Classical spins with Kitaev and single-ion terms on the simple cubic lattice, with J₁, K₂ and A

The infinite simple cubic lattice consists of the integer points (x, y, z), with metric R² = x² + y² + z². Each site has a classical unit vector S in three dimensions, and each pair of class 1 has the energy J₁ S·S′ and each pair of class 2 has the energy K₂ S_γS′_γ. For the separation (x, y, z) from S to S′, n is the shortest integer vector along it, and γ is the axis on which n vanishes. Each site adds A S_z².

class | R² | example | pairs per site
1 | 1 | (0,0,0) to (1,0,0) | 3
2 | 2 | (0,0,0) to (1,1,0) | 6

Bound the ground-state energy per site, E₀, for (J₁, K₂, A) = (1, 3, 2), (−6, 1, 1), (2, 1, 2) and (−4, 3, 1).

Lower bounds given as decimals are rounded down. Gaps come from the printed bounds.

The Luttinger–Tisza method relaxes |S| = 1 on every site to ⟨|S|²⟩ = 1 on average. The energy is then a quadratic form in Fourier modes, so E₀ ≥ min λ(k), where λ is the lowest eigenvalue of Λ = ½ Σ M e^(ik·r), summed over the separations r, with M the matrix of a bond S·MS′ (and twice the single-ion matrix at r = 0). Here k·r = ux + vy + wz. The nonzero upper entries are
Λ(x,x) = J₁(cos u + cos v + cos w) + 2K₂ cos v cos w
Λ(y,y) = J₁(cos u + cos v + cos w) + 2K₂ cos u cos w
Λ(z,z) = J₁(cos u + cos v + cos w) + 2K₂ cos u cos v + A

Symmetric points of the zone, with some exact eigenvalues, are:
k₁ = (0°, 0°, 0°): 3J₁ + 2K₂ (×2), 3J₁ + 2K₂ + A
k₂ = (180°, 0°, 0°): J₁ − 2K₂, J₁ − 2K₂ + A, J₁ + 2K₂
k₃ = (0°, 0°, 180°): J₁ − 2K₂ (×2), J₁ + 2K₂ + A
k₄ = (180°, 180°, 0°): −J₁ − 2K₂ (×2), 2K₂ + A − J₁
k₅ = (180°, 0°, 180°): −J₁ − 2K₂, A − J₁ − 2K₂, 2K₂ − J₁
k₆ = (180°, 180°, 180°): 2K₂ − 3J₁ (×2), 2K₂ + A − 3J₁

For (1, 3, 2), the largest singular value of M is 1 in class 1 and 3 in class 2, and the single-ion term is at least 0, so term by term E₀ ≥ −3·1 − 6·3 = −21.
In floating point, λ = 9, −5, −5, −7, −7, 3 at the symmetric points. The least found is −7, at k₄ and k₅. A grid of N steps along each reciprocal period misses at most B(2π/N)²/8, where B sums bounds on Λ's second derivatives in those phases. With B = 21, the grids N = 8, 64, 8192 (refined only where needed, in interval arithmetic) each have the least λ = −7, and so prove E₀ ≥ −8.7, −7.026, −7.0001, in 0.2 s.
Collinear spins with periods (1,0,0), (0,1,1), (0,1,−1), pointing along [0,−1,0] at (0,0,0); [0,1,0] at (0,1,0), have energies per site, coupling by coupling, of (−1, −6, 0) and E = −7. So −7.0001 ≤ E₀ ≤ −7. Relative to the size of the upper bound, the gaps were 200% (terms) and 0.0014% (Luttinger–Tisza, all from the grid and rounding).

For (−6, 1, 1), the largest singular value of M is 6 in class 1 and 1 in class 2, and the single-ion term is at least 0, so term by term E₀ ≥ −3·6 − 6·1 = −24.
Here λ = −16, −8, −8, 4, 4, 20 at the symmetric points. The least found is −16, at k₁. With B = 24, the grids N = 8, 64, 8192 each have the least λ = −16, and so prove E₀ ≥ −17.9, −16.029, −16.0001.
Parallel spins along (1,0,0) have energies (−18, 2, 0) and E = −16. So −16.0001 ≤ E₀ ≤ −16. The gaps were 50% (terms) and 0.00063% (Luttinger–Tisza, all from the grid and rounding).

For (2, 1, 2), the largest singular value of M is 2 in class 1 and 1 in class 2, and the single-ion term is at least 0, so term by term E₀ ≥ −3·2 − 6·1 = −12.
Here λ = 8, 0, 0, −4, −4, −4 at the symmetric points. The least found is −4, at k₄, k₅ and k₆. With B = 12, the grids N = 8, 64, 1024 each have the least λ = −4, and so prove E₀ ≥ −4.93, −4.015, −4.0001, in 6 s.
Collinear spins with periods (1,1,0), (1,0,1), (0,1,1), pointing along [1,0,0] at (0,0,0); [−1,0,0] at (1,0,0), have energies (−6, 2, 0) and E = −4. So −4.0001 ≤ E₀ ≤ −4. The gaps were 200% (terms) and 0.0025% (Luttinger–Tisza, all from the grid and rounding).

For (−4, 3, 1), the largest singular value of M is 4 in class 1 and 3 in class 2, and the single-ion term is at least 0, so term by term E₀ ≥ −3·4 − 6·3 = −30.
Here λ = −6, −10, −10, −2, −2, 18 at the symmetric points. The least found is −10, at k₂ and k₃. With B = 30, the grids N = 8, 64, 8192 each have the least λ = −10, and so prove E₀ ≥ −12.4, −10.037, −10.0001, in 0.2 s.
Collinear spins with periods (1,0,0), (0,1,0), (0,0,2), pointing along [0,1,0] at (0,0,0); [0,−1,0] at (0,0,1), have energies (−4, −6, 0) and E = −10. So −10.0001 ≤ E₀ ≤ −10. The gaps were 200% (terms) and 0.0010% (Luttinger–Tisza, all from the grid and rounding).